Which of these steps are valid? Checking proposed lower bounds for the ³P° energy of Sc¹⁷⁺

In Sc¹⁷⁺, N = 4 electrons move around a fixed nucleus of charge Z = 21. In atomic units their nonrelativistic Hamiltonian is H = Σ h_i + Σ 1/r_ij, with h = −½∇² − Z/r and the second sum over the 6 pairs. We bound E, the lowest energy with total spin S = 1, orbital angular momentum L = 1 and odd parity, in the continuum and not just in a basis set. H conserves those and the z components of S and L, so we fix them all. States and levels of H always mean those of this sector. Working is shown rounded, but the final bounds have been verified in interval arithmetic from the exact integrals. Bounds on E are rounded outwards, and other bounds may be too. Some working uses unrounded values, so its last digits may not match, and a number printed as zero may only be small.

Shells and pairs
The levels of h are −Z²/2n², which is −220.5 for the K shell (1s) and −55.125 for the L shell (2s and 2p). Call everything orthogonal to them external, or X. There h ≥ −Z²/18 = −24.50. The lowest occupation of the shells is K²L², with a one-electron energy of −(5/4)Z² = −551.25. Its only ³P° term comes from the configuration 1s² 2s 2p. Call it Φ. Here are the hydrogenic pair states, with the mean number of pairs that Φ has in each.
pair | number | ⟨r₁₂⟩ | ⟨1/r₁₂⟩
1s² ¹S | 1 | 0.1042 | 13.12
1s2s ¹S | 1/2 | 0.2938 | 4.868
1s2s ³S | 3/2 | 0.2982 | 3.947
1s2p ¹P° | 1/2 | 0.2433 | 5.457
1s2p ³P° | 3/2 | 0.2563 | 4.740
2s2p ³P° | 1 | 0.4241 | 2.789

The upper bound
Summed over the pairs, the repulsion is 13.12 + (1/2)·4.868 + (3/2)·3.947 + (1/2)·5.457 + (3/2)·4.740 + 2.789 = 34.11, so the hydrogenic state has the energy −517.14. With Z − q in place of Z in its orbitals, it has −(5/4)(Z² − q²) + 1.624(Z − q). That is least at q = 0.650, and gives E ≤ −517.67. Hydrogenic orbitals with the separate charges 20.7 for 1s, 19.8 for 2s and 19 for 2p, made orthogonal in order of n, give E ≤ −518.03.

A valid lower bound to start from
Bazley's inequality says that 1/r₁₂ ≥ Π(Π r₁₂ Π)⁻¹Π for any projector Π on pair states. For each pair we may choose Π according to where the other electrons are, since that commutes with everything that acts on the pair. Take Π to project on the KK, KL or LL pair states, whichever makes the number of K electrons 2. The resulting Hamiltonian conserves the occupation of the shells. With two K electrons, each pair within the K and L shells keeps a repulsion of 1/⟨r₁₂⟩. All other pairs keep nothing.

Φ keeps a repulsion of 9.600 + (1/2)·3.403 + (3/2)·3.354 + (1/2)·4.111 + (3/2)·3.902 + 2.358 = 26.60, which gives an energy of −524.65. Each other occupation that occurs in the sector has a floor under its energy.
occupation | one-electron energy ≥ | lowest term | repulsion kept | floor
K²LX | −520.62 | 1s² 2s ²S | 16.33 | −504.29
K²X² | −490.00 | 1s² ¹S | 9.60 | −480.40
Of the remaining occupations that symmetry doesn't rule out, KL³ has the lowest floor, −385.88.
So −524.66 ≤ E ≤ −518.03. Here, as exercises, are some proposals for other steps that a proof might take. We set them knowing the answers, and any of them may be wrong on purpose. An operator inequality has to hold in every state, so one test function can refute it, but only an argument can confirm it.

Proposal 1
For ψ = 1s2p ³P°, start from Bazley's inequality for a higher power, 1/r₁₂² ≥ |ψ⟩⟨ψ|/⟨r₁₂²⟩, and take the square root of both sides.
Check: The two sides don't commute, but powers between 0 and 1 preserve inequalities between positive operators all the same (Löwner and Heinz). So the step is valid. With ⟨r₁₂²⟩ = 0.0773 it keeps 3.60, against 1/⟨r₁₂⟩ = 3.90.

Proposal 2
Keep part of the repulsion in all the other pair states too. With ψ = 2s2p ³P°, V = 1/r₁₂ and Q = 1 − |ψ⟩⟨ψ|, use V ≥ 2.25|ψ⟩⟨ψ| + 0.3QVQ.
Check: Bazley's loss Δ = 2.789 − 1/0.4241 = 0.431 is a Schur complement: it is what the coupling QVψ costs when all of QVQ is there to resist it. With only 0.7 of QVQ left, the cost is Δ/0.7 = 0.616, and it is reached by f = [1 + c(r₁₂ − ⟨r₁₂⟩)]ψ with c = 1/(0.7⟨r₁₂⟩) = 3.37. So ψ can keep up to 2.173, and the step is false.

Proposal 3
Suppose that an outer electron feels the screening potential 3/(r + 0.071). Make its levels exactly solvable, with 3/(r + 0.071) ≥ 2.4/r − 0.034/r².
Check: Multiplied by r²(r + 0.071), this says that 0.600r² − 0.136r + 0.00241 ≥ 0. That needs 0.136 to be at most 2√(0.600·0.00241) = 0.0761. So the step is false. At r = 0.114 the two sides are 16.2 and 18.5.

Proposal 4
Raise the floor under external p electrons. Count the p orbitals χ with radial part r² exp(−3.9r) along with the K and L shells. Then every p orbital orthogonal to all of these has ⟨h⟩ ≥ −18.
Check: Made orthogonal to 2p, χ has the weight 0.693 in 3p, at −24.5, and 0.306 in 4p, at −13.8. The combination of those two that is orthogonal to χ has ⟨h⟩ = −(0.306·24.5 + 0.693·13.8)/0.999 = −17.1. In the other direction, an orbital orthogonal to χ has a weight of at most 1 − 0.693 in 3p, and the rest is at −13.8 or above. So ⟨h⟩ ≥ −17.1 is valid, and so is the step.

Proposal 5
For the pair state ψ = 1s2p ¹P°, use 1/r₁₂ ≥ w|ψ⟩⟨ψ| with w = 1/√⟨r₁₂²⟩.
Check: Here w = 1/√0.07231 = 3.72. The sharpest test is the function f = r₁₂ψ, for which the left side is ⟨f|1/r₁₂|f⟩ = ⟨r₁₂⟩ = 0.243 and the right side is w⟨r₁₂⟩² = 0.220. So the step is valid, and follows from Bazley's inequality, which keeps 1/0.2433 = 4.11.

Proposal 6
Pay for the singularity with Hardy's inequality. For singlet pairs such as 1s² ¹S, use −½∇₁² − ½∇₂² ≥ 0.2/r₁₂².
Check: The pair's kinetic energy is that of its centre of mass, which can be as small as we like, plus −∇² in the relative position. A singlet's relative motion has even angular momentum, at least l = 0. Writing its radial function as y(log r)/√r turns ⟨−∇² − c/r²⟩ into ∫[y′² + ((l + ½)² − c)y²], and y can vary as slowly as we like. So the limit is c = 0.25, and the step is valid. That pair state alone wouldn't have told us, as its two sides are 441 and 58.8.

Proposal 7
Use a mean field. Let σ be the spherically averaged density of Φ, and U its potential. Since Coulomb energies are positive, Σ 1/r_ij ≥ Σ U(r_i) − ½∫σU.
Check: The whole density has the classical energy J = 52.2. So in Φ the right side has the mean J, and the left side 34.1. So the step is false. The positive quantity includes each electron's energy with itself, which is infinite for a point. Onsager's repair spreads each electron over a sphere of radius a, averages U over it, and subtracts N/2a.

Proposal 8
Use Onsager's inequality, Σ 1/r_ij ≥ Σ (w∗σ)(r_i) − ½∫σ(w∗σ) − Nw(0)/2 for any charge σ, with w(r) = 1/max(r, 0.053).
Check: This w is at most 1/r. The argument also needs the w-energy of the electrons minus σ to be nonnegative, so the Fourier transform of w must be nonnegative. This w is the potential of a charged sphere, with the transform (4π/k²) sin(0.053k)/(0.053k). That is negative at k = 85, so the argument is false.